Bose–Hubbard model on the two-leg ladder at fixed chemical potential: moment bootstrap

Each site of the infinite two-leg ladder holds any number of bosons, n = b†b. A site has 2 leg bonds and 1 rung bond.
H = −Σ_leg (b_i†b_j + h.c.) − 2 Σ_rung (b_i†b_j + h.c.) + 5 Σ n_i(n_i − 1) − Σ n_i.
Bound e, the lowest energy per site over all particle numbers.

Bounds and proved ranges are rounded outwards (lower ends down, upper ends up). Gaps come from the rounded bounds.

For a first lower bound, dropping (b_i − b_j)†(b_i − b_j) ≥ 0 from every bond leaves 5n(n − 1) − 5n on each site. For n = 0, 1, 2, … this convex function starts 0, −5, 0, 15, so e ≥ −5.

Trial states give the upper bounds −2.283 from a mean-field product with ⟨n⟩ = 0.82 and |⟨b⟩| = 0.78; −2.434 from a product of clusters of 4 sites; −2.454, −2.498, −2.509 and −2.511 from matrix-product states of bond dimension 2, 4, 8 and 12.

The bootstrap works with the moments of a large periodic lattice's ground state, which stays a ground state when averaged over the space group, complex conjugation and the global phase. Let 1 be a neighbour of site 0 across a leg bond and 2 be a neighbour across a rung bond, and average over the choices. Then
e = −⟨n⟩ + 5⟨b†²b²⟩ − 2⟨b₀†b₁⟩ − 2⟨b₀†b₂⟩.
Minimizing this under constraints that the ground state obeys gives a lower bound. For any operators O, the matrix ⟨O†O′⟩ is positive (positivity), and ⟨[H, O]⟩ = 0 (stationarity). As no O can lower the energy, the matrix G(O, O′) = ½⟨O†[H, O′] + O′†[H, O]⟩ is positive too (stability). For example,
G(b, b) = ⟨n⟩ − 10⟨b†²b²⟩ + 2⟨b₀†b₁⟩ + 2⟨b₀†b₂⟩
G(b†, b†) = −1 + 19⟨n⟩ + 10⟨b†²b²⟩ − 2⟨b₀†b₁⟩ − 2⟨b₀†b₂⟩
G(n, n) = 2⟨b₀†b₁⟩ + 2⟨b₀†b₂⟩
G(b², b²) = −8⟨b†²b²⟩ − 20⟨b†³b³⟩ + 4⟨b₀†²b₀b₁⟩ + 4⟨b₀†²b₀b₂⟩
G(b†b², b†b²) = −9⟨b†²b²⟩ − 29⟨b†³b³⟩ − 10⟨b†⁴b⁴⟩ + 4⟨b₀†²b₀b₁⟩ + 4⟨b₀†²b₀b₂⟩ + 2⟨b₀†³b₀²b₁⟩ + 2⟨b₀†³b₀²b₂⟩
G(b†², b†²) = 16 + 152⟨n⟩ + 128⟨b†²b²⟩ + 20⟨b†³b³⟩ − 8⟨b₀†b₁⟩ − 8⟨b₀†b₂⟩ − 4⟨b₀†²b₀b₁⟩ − 4⟨b₀†²b₀b₂⟩
G(b, b†b²) = −9⟨b†²b²⟩ − 10⟨b†³b³⟩ + 2⟨b₀†²b₀b₁⟩ + 2⟨b₀†²b₀b₂⟩

The first rung is positivity for the operators 1, b₀², b₀³, and b, b† and n on site 0 and its 3 neighbours. Later rungs add stationarity and stability, which grow with the moments in use, and these groups of operators with their adjoints (not counting any that the first rung has):
hops (6 operators): b_i†b_j, n_j on bonds at site 0
far (48 operators): b within seven steps
two-step (14 operators): b_i†b_k for two-step paths that contain site 0
cubics (32 operators): b_i, n_i b_i, n_i b_j, b_i†b_j² on the hops' bonds
pairs (13 operators): b_i², b_i b_j there
quartics (19 operators): b_i†²b_i², b_i†²b_i b_j, n_i n_j there
integers: ⟨O†(n₀ − m)(n₀ − m − 1)O′⟩ is positive, for m = 0…3 and O of degree 2 or less
Each dual certificate is checked in interval arithmetic. Its residual is controlled by a priori bounds ⟨b†ᵏbᵏ⟩ ≤ 1.5, 0.75, 0.52, 0.41, … for k = 1, 2, …, which follow from G(bᵏ, bᵏ) ≥ 0.

Each row keeps the earlier constraints. Where there was a choice, the first column shows the gap that each candidate would leave, and the best was taken. Gaps to −2.511 are relative to the size of the best trial state's hopping energy, which is 2.58.
gap if added | added | moments | largest matrix | e ≥ | gap | seconds (other candidates excluded)
– | first rung | 11 | 5 | −5.001 | 97% | 0.03
– | stationarity and stability | 17 | 5 | −5.001 | 97% | 0.03
hops 22%, far 97%, two-step 60%, cubics 17%, pairs 96%, quartics 96%, integers 96% | cubics | 75 | 20 | −2.960 | 17% | 0.06
hops 14%, far 14%, two-step 14%, pairs 15%, quartics 14%, integers 13% | integers | 102 | 20 | −2.847 | 13% | 0.1
hops 11%, far 7.9%, two-step 11%, pairs 13%, quartics 12% | far | 244 | 44 | −2.715 | 7.9% | 0.4
hops 7.8%, two-step 7.7%, pairs 7.3%, quartics 7.0% | quartics | 283 | 44 | −2.692 | 7.0% | 0.4
hops 5.4%, two-step 5.5%, pairs 6.6% | hops | 863 | 44 | −2.651 | 5.4% | 2
two-step 3.8%, pairs 5.4% | two-step | 895 | 44 | −2.610 | 3.8% | 3
– | pairs | 895 | 44 | −2.610 | 3.8% | 3
The last rung has 133 stationarity equations. Its gap is 13% without stability, 6.5% without cubics, 5.8% without quartics, 5.7% without far, 5.4% without two-step, 5.4% without hops, 4.0% without stationarity, 4.0% without integers and still 3.8% without pairs.

Some optimal moments of the first and last rungs follow. They are uncertified, and quantities at an optimum use their unrounded values. Extremizing a moment on the last rung, with the energy held below the best trial state's, proves a range for it. A dash marks a first-rung moment that isn't in e.
moment | first rung | last rung | proved range
⟨n⟩ | 1.00 | 0.86 | 0.75 to 0.97
⟨b†²b²⟩ | 0.00 | 0.18 | 0.11 to 0.26
⟨b₀†b₁⟩ | 1.00 | 0.62 | 0.50 to 0.70
⟨b₀†b₂⟩ | 1.00 | 0.69 | 0.60 to 0.77
⟨n₀n₁⟩ | – | 0.69 | 0.49 to 0.90
⟨b†³b³⟩ | – | 0.012 | 0.002 to 0.023
At the last optimum, G(b, b†b²)² ≤ G(b, b) G(b†b², b†b²) reads 0.494² ≤ 1.73 × 0.616. The density is strictly between 0 and 1, which excludes a Mott insulator of integer filling. Maximizing e under the same constraints, with no trial state, gives e ≤ −1.312. In all, −2.610 ≤ e ≤ −2.511. Fitted to the last rung's moments, the operator A ≈ b₀ + 1.64n₀b₀ − 0.35 Σ_leg b_j − 0.79 Σ_rung b_j + 0.018n₀ Σ_leg b_j − 0.0016n₀ Σ_rung b_j − 0.11 Σ_leg n_j b_j − 0.38 Σ_rung n_j b_j has ⟨A†A⟩ = 0.0037 before rounding, against 0.86 for its first term alone, so its square is a nearly tight constraint.

With stationarity, stability, cubics, integers and far added, at other chemical potentials:
coefficient of Σ n | e ≥ | trial state's e | ⟨n⟩
3/2 | −0.88 | −0.76 | 0.40 to 0.69
−7/2 | −5.34 | −4.93 | 0.95 to 1.30
−6 | −8.56 | −7.94 | 1.14 to 1.58